Gap at charge neutrality of a Dirac cone in an oblique superlattice with plane group p2

In the infinite plane, H = σ·p + U + mσz with p = −i∇ and

U = −0.2 C₁
m = 0.5 − 0.3 C₂
C₁ = cos x
C₂ = cos(x − y)

The coordinates are the phases of the reciprocal basis vectors b₁ and b₂, the second anticlockwise of the first, and energies are in units of ħ|b₁| times the cone's velocity. Reciprocal vectors G = (h, j) have integer entries, and |G|² = h² + 0.5hj + 1.25j². Number the bands in order as …, −1, 1, …, continuing from the bare cones. Bound Δ = min E₁(k) − max E₋₁(k). Γ is the point k = 0.

Bounds, including those on ‖W‖ and |k| below, are rounded outwards (lower ones down, upper ones up). Percentages and bounds on Δ come from the printed numbers.

Term-by-term estimates bound the two entries of W = U + mσz: 0 ≤ 0.5 − 0.2 C₁ − 0.3 C₂ ≤ 1 and −1 ≤ −0.5 − 0.2 C₁ + 0.3 C₂ ≤ 0. So ‖W‖ ≤ 1.

H has no lowest level, so a truncated matrix A gives no bound by itself. In the window |E| < 0.77, and for |k| ≤ 0.679, an omitted wave keeps a margin d = |G| − 0.679 − 1 − 0.77. If every d is positive, the omitted block of H − E has an inverse between ±1/d, even while W is being switched on. So by the Schur complement, with N states kept, bands −1 and 1 lie between levels N/2 and N/2 + 1 of A − R and the same levels of A + R, where R = Σ W|p⟩⟨p|W/d over the omitted states. A bound counts only if it falls inside the window. Where a coarse search puts the edges:

states | least d | E₋₁ at (0, 0), in A | certified | E₁ at (0, 0), in A | certified
18 | (√4 − 0.679) − 1.77 ≈ −0.45 | −0.4566 | no bound | 0.4566 | no bound
46 | (√8.75 − 0.679) − 1.77 ≈ 0.51 | −0.45651 | [−0.45654, −0.45649] | 0.45651 | [0.45649, 0.45654]

In A, E₋₁ is too low with 18 states, and E₁ is too high with 18 states. The lattice's symmetries, with the spin turned to match, leave 1/2 of the zone, a polygon with corners (5/38, −10/19), (−5/38, 10/19), (23/38, −8/19), (15/38, 8/19) and (15/38, −11/19).

k | bare cones | E₋₁ | E₁
(0, 0) | 0, 0 | [−0.457, −0.456] | [0.456, 0.457]
(1/2, 0) | −0.50, 0.50 | [−0.607, −0.605] | [0.605, 0.607]
(0, 1/2) | −0.56, 0.56 | [−0.654, −0.652] | [0.652, 0.654]
(1/2, −1/2) | −0.66, 0.66 | [−0.650, −0.648] | [0.648, 0.650]
(5/38, −10/19) | −0.57, 0.57 | [−0.657, −0.656] | [0.656, 0.657]
(23/38, −8/19) | −0.68, 0.68 | [−0.660, −0.657] | [0.657, 0.660]

A is affine in k. On a triangle, the top Ritz value of A + R in the centre's states up to band −1 is convex, and so greatest at a corner. Six triangles give E₋₁ ≤ −0.423:

corners | top Ritz value there
(−5/76, 5/19), (−5/38, 10/19), (15/76, 4/19) | −0.516, −0.633, −0.523
(0, 0), (−5/76, 5/19), (15/76, 4/19) | −0.423, −0.508, −0.533
(5/38, −10/19), (0, 0), (15/38, 8/19) | −0.434, −0.429, −0.491
(5/38, −10/19), (23/38, −8/19), (15/38, −11/19) | −0.621, −0.612, −0.655
(5/38, −10/19), (23/38, −8/19), (15/38, 8/19) | −0.477, −0.620, −0.427
(15/76, 4/19), (−5/38, 10/19), (15/38, 8/19) | −0.538, −0.607, −0.626

For E₁, add to A − R a large multiple of the projector on the centre's states up to band −1. By its rank, the least eigenvalue is still at most the level that bounds E₁. That is concave, and so least at a corner. Six triangles give E₁ ≥ 0.421:

corners | least eigenvalue there
(−5/76, 5/19), (−5/38, 10/19), (15/76, 4/19) | 0.516, 0.633, 0.522
(0, 0), (−5/76, 5/19), (15/76, 4/19) | 0.422, 0.508, 0.533
(5/38, −10/19), (0, 0), (15/38, 8/19) | 0.430, 0.429, 0.487
(5/38, −10/19), (23/38, −8/19), (15/38, −11/19) | 0.620, 0.611, 0.655
(5/38, −10/19), (23/38, −8/19), (15/38, 8/19) | 0.473, 0.619, 0.421
(15/76, 4/19), (−5/38, 10/19), (15/38, 8/19) | 0.538, 0.606, 0.625

Conversely, E₋₁ ≥ −0.456533 at Γ and E₁ ≤ 0.456533 there too, so Δ ≤ 0.913066. The slack is the distance to that, as a share of its size. Now bisect the worst cell repeatedly, each half keeping its parent's bound if that is better.

triangles | max E₋₁ ≤ | min E₁ ≥ | Δ ≥ | slack | time
6 + 6 | −0.423 | 0.421 | 0.844 | 7.6% | 59 ms
24 + 24 | −0.451 | 0.451 | 0.902 | 1.2% | 0.3 s
100 + 100 | −0.456493 | 0.456493 | 0.912986 | 0.0088% | 1.2 s

So 0.912986 ≤ Δ ≤ 0.913066. Discarding the cells whose bounds rule them out puts the maximum within 0.014 of Γ and the minimum within 0.014 of Γ, up to symmetry.